Weighted clusters for the spin-1 Heisenberg model in a field on a modulated body-centred cubic lattice, J = (1, 0.4, 0.8), h = 7

Spins 1 sit on an infinite body-centred cubic lattice with a periodic pattern of couplings. Its 3D cell has three sites (A1 to A3), and A3(−1,0,0) is A3 shifted by (−1,0,0) cells. Each cell's twelve bonds form three symmetry classes:
class 1, J₁ = 1: A1–A2, A1–A3, A2–A3(−1,0,0) (making chains)
class 2, J₂ = 0.4: A1–A2(0,0,1), A1–A2(0,1,1), A1–A3(0,1,0), A1–A3(0,1,1), A2–A3(−1,1,0), A2–A3(−1,0,−1) (making a connected net)
class 3, J₃ = 0.8: A1–A1(1,0,0), A2–A2(1,0,0), A3–A3(1,0,0) (making chains)
H = Σ J Sᵢ·Sⱼ − h Σ Sᶻᵢ counts each bond once, with h = 7 and ħ = 1. Bound the ground-state energy per site, e.

Bounds are rounded outwards (lower ones down, upper ones up), and a tiny safety margin can shift even round values. Unless stated otherwise, gaps and percentages come from the printed numbers.

Let c₁, c₂, c₃ be the means of ⟨S·S⟩ over each class and m that of ⟨Sᶻ⟩ over the sites. Then e = c₁ + 0.8 c₂ + 0.8 c₃ − 7m. Let each bond take the field (35/26)|J| from each end. One bond has S·S = −2, −1, 1 at total spin 0, 1, 2, and its lowest levels there are −2, −61/26, −22/13 in class 1; −0.8, −61/65, −44/65 in class 2; −1.6, −122/65, −88/65 in class 3. Term by term, e ≥ −61/26 − 2 × 61/65 − 122/65 = −6.1000.

Any state bounds e from above. These repeat a unit along the given cell vectors, perhaps with commuting or disjoint gates on top, so that interval arithmetic can evaluate them on the infinite lattice.
optimized unit | repeated by | e ≤
six unentangled spins | (2,0,0) (0,1,0) (0,0,1) | −4.9557
six spins with 24 commuting gates exp(−iθSᶻSᶻ), one a bond, in local axes | (2,0,0) (0,1,0) (0,0,1) | −5.0138
two 10-site and one 4-site cluster | (2,1,0) (2,−1,0) (0,1,2) | −4.9957
one 6-site cluster joined by two 3-site gates | (2,0,0) (0,1,0) (0,0,1) | −5.0070

For Anderson's cluster bound, spread one cell's total couplings, 3 for c₁, 2.4 for c₂, 2.4 for c₃ and −21 for m, over the matching terms in a cluster, to make an operator W. Averaged over its symmetry copies, ⟨W⟩ = 3e in the ground state, so e ≥ λ/3 for its lowest eigenvalue λ. The weights can be tuned, and other terms added with weights that cancel over equivalent places, since neither changes that average. These are five of 38 clusters tried with tuned weights, each the best trade-off of bound and simplicity in its size range, except IV, picked as a weaker contrast:
I, A1 with two of its eight neighbours and two further sites: A1, A2(0,1,1), A3(0,1,1), A2(1,1,1), A3(−1,1,1)
II, A1 with two of its eight neighbours and three further sites: A1, A2, A3, A1(0,−1,−1), A2(1,0,0), A3(−1,0,0)
III, a square with three of its 20 neighbours: A1, A2, A2(1,0,0), A3(0,1,0), A1(1,0,0), A3(−1,1,0), A3
IV, a square with three of its 22 neighbours: A1, A2, A2(1,0,0), A1(1,0,0), A3, A1(0,0,−1), A2(1,1,1)
V, A1 with six of its eight neighbours and two further sites: A1, A1(1,0,0), A1(−1,0,0), A2, A3, A2(0,0,1), A3(0,1,0), A2(1,0,0), A3(−1,0,0)

The table has certified lower bounds on e, with the number of free weights in brackets. The gap is from a row's best bound to the best trial state's energy, relative to that energy's magnitude, 5.0138.
cluster | sites | bonds by class | equal weights | tuned weights | added one- and two-site terms | added three-site terms | gap | seconds
I | 5 | 2+2+2 | −5.5067 | −5.3439 (2) | −5.3433 (6) | none free | 6.6% | 0.7
II | 6 | 4+2+2 | −5.8075 | −5.2462 (4) | −5.2391 (19) | −5.2367 (47) | 4.4% | 1
III | 7 | 4+3+3 | −5.5337 | −5.2272 (13) | −5.2115 (78) | not run | 3.9% | 5
IV | 7 | 4+2+2 | −5.7330 | −5.2784 (4) | −5.2600 (19) | −5.2592 (47) | 4.9% | 3
V | 9 | 6+4+4 | −5.7752 | −5.1554 (8) | −5.1452 (55) | not run | 2.6% | 38
On V, tuned weights close 81% of the gap from −5.7752 and added one- and two-site terms 1.3%. The 6 sites of II beat the 7 of IV by 0.0225.

Number the sites of V from 1 to 9. Each row's terms share its weight evenly.
for | terms | equal weight | mean in a ground state of that W | tuned weight
c₁ | 1–4, 1–5 | 1 | −1.061 | 2.2
c₁ | 2–8, 3–9 | 1 | −0.341 | 0.3
c₁ | 4–9, 5–8 | 1 | −0.588 | 0.5
c₂ | 1–6, 1–7 | 1.2 | −1.022 | 2
c₂ | 6–9, 7–8 | 1.2 | −0.419 | 0.4
c₃ | 1–2, 1–3 | 1.2 | −0.992 | 1.9
c₃ | 4–8, 5–9 | 1.2 | −0.623 | 0.5
m | 1 | −7/3 | −0.442 | −8.7
m | 2, 3 | −14/3 | 0.887 | −2.8
m | 4, 5 | −14/3 | 0.767 | −4.2
m | 6, 7 | −14/3 | 0.864 | −3.1
m | 8, 9 | −14/3 | 0.203 | −2.2
Equal weights let m be −0.442 on site 1 but 0.887 on the equivalent site 2. Tuning gives these two terms the weights −8.7 and −1.4, and both means become 0.627 in a mixture of the tuned W's lowest states. For total Sᶻ = 4, 5, 6, 7, 8, W's lowest levels are −15.2419, −15.4653, −15.4667, −15.1987, −14.5448, and no other sector goes below the least of them. With these rounded weights, interval Cholesky factorization proves W ≥ −15.4667, so e ≥ −5.1556. The table's −5.1554 comes from a separate certificate, with the weights tuned to seven decimals.

That optimum still tells apart operators that the lattice makes equivalent. Added terms equalize the sets (a) and (b) in turn, each the best of up to four tried, using six of the 47 further free weights.
set | added terms | mean just before its turn | weight
(a) | SˣSˣ + SʸSʸ on 1–8, 1–9 | 0.595 | −0.86
(a) | SˣSˣ + SʸSʸ on 2–5, 3–4 | 0.630 | 0.58
(a) | SˣSˣ + SʸSʸ on 4–5 | 0.630 | 0.28
(b) | (Sᶻ₁)² | 0.702 | 0.8
(b) | (Sᶻ₂)², (Sᶻ₃)² | 0.681 | −0.23
(b) | (Sᶻ₄)², (Sᶻ₅)² | 0.680 | −0.3
(b) | (Sᶻ₆)², (Sᶻ₇)² | 0.686 | −0.16
(b) | (Sᶻ₈)², (Sᶻ₉)² | 0.687 | −0.11
The twelve earlier weights are now 2.47, 0.23, 0.3, 2.17, 0.23, 2.18, 0.22, −10.86, −2.53, −2.98, −2.95, −1.68. With this rounding, W ≥ −15.4441, so e ≥ −5.1481, a gain of 0.0075. With unrounded weights, the two steps bring 65% and 35% of the gain. The table's −5.1452 comes from a separate certificate, with all 55 free weights tuned to seven decimals.

The best lower bound is the table's entry for V with added one- and two-site terms, whose certificate isn't printed. So −5.1452 ≤ e ≤ −5.0138, which is 0.0581 to 0.1895 below the unentangled state's −4.9557. Diagonalizing 9 sites with periods (1,1,0) (1,0,1) (1,−1,−1) gives an uncertified −4.4142, which the upper bound rules out for the infinite lattice.
uncertified mean | optimum of cluster V | best trial state | difference × coefficient in e
c₁ | −0.2491 | −0.2053 | 0.0438
c₂ | −0.2472 | −0.1683 | 0.0631
c₃ | −0.2456 | −0.1929 | 0.0422
m | 0.6431 | 0.6457 | −0.0182
The last column adds up to 0.1309, which differs from cluster V's gap of 0.1314 owing to rounding.

Retuning cluster III, without added terms, at other values of h gives these bounds, beside its uncertified means:
h | e ≥ | c₁ | c₂ | c₃ | m
1 | −3.2999 | −1.18 | −1.26 | −1.30 | 0.07
3 | −3.5821 | −1.09 | −1.10 | −1.15 | 0.23
5 | −4.2225 | −0.79 | −0.79 | −0.82 | 0.43
9 | −6.6007 | 0.34 | 0.34 | 0.34 | 0.83
11 | −8.4001 | 1.00 | 1.00 | 1.00 | 1.00
15 | −12.4001 | 1.00 | 1.00 | 1.00 | 1.00
Used as a trial state at another h, the original ground state has energy e + (−m)(h − 7), which can't be below that row's bound. Since e ≤ −5.0138, h = 9 gives m ≤ (−6.6007 + 5.0138)/(−2) ≤ 0.794 and h = 5 gives m ≥ (−4.2225 + 5.0138)/2 ≥ 0.395.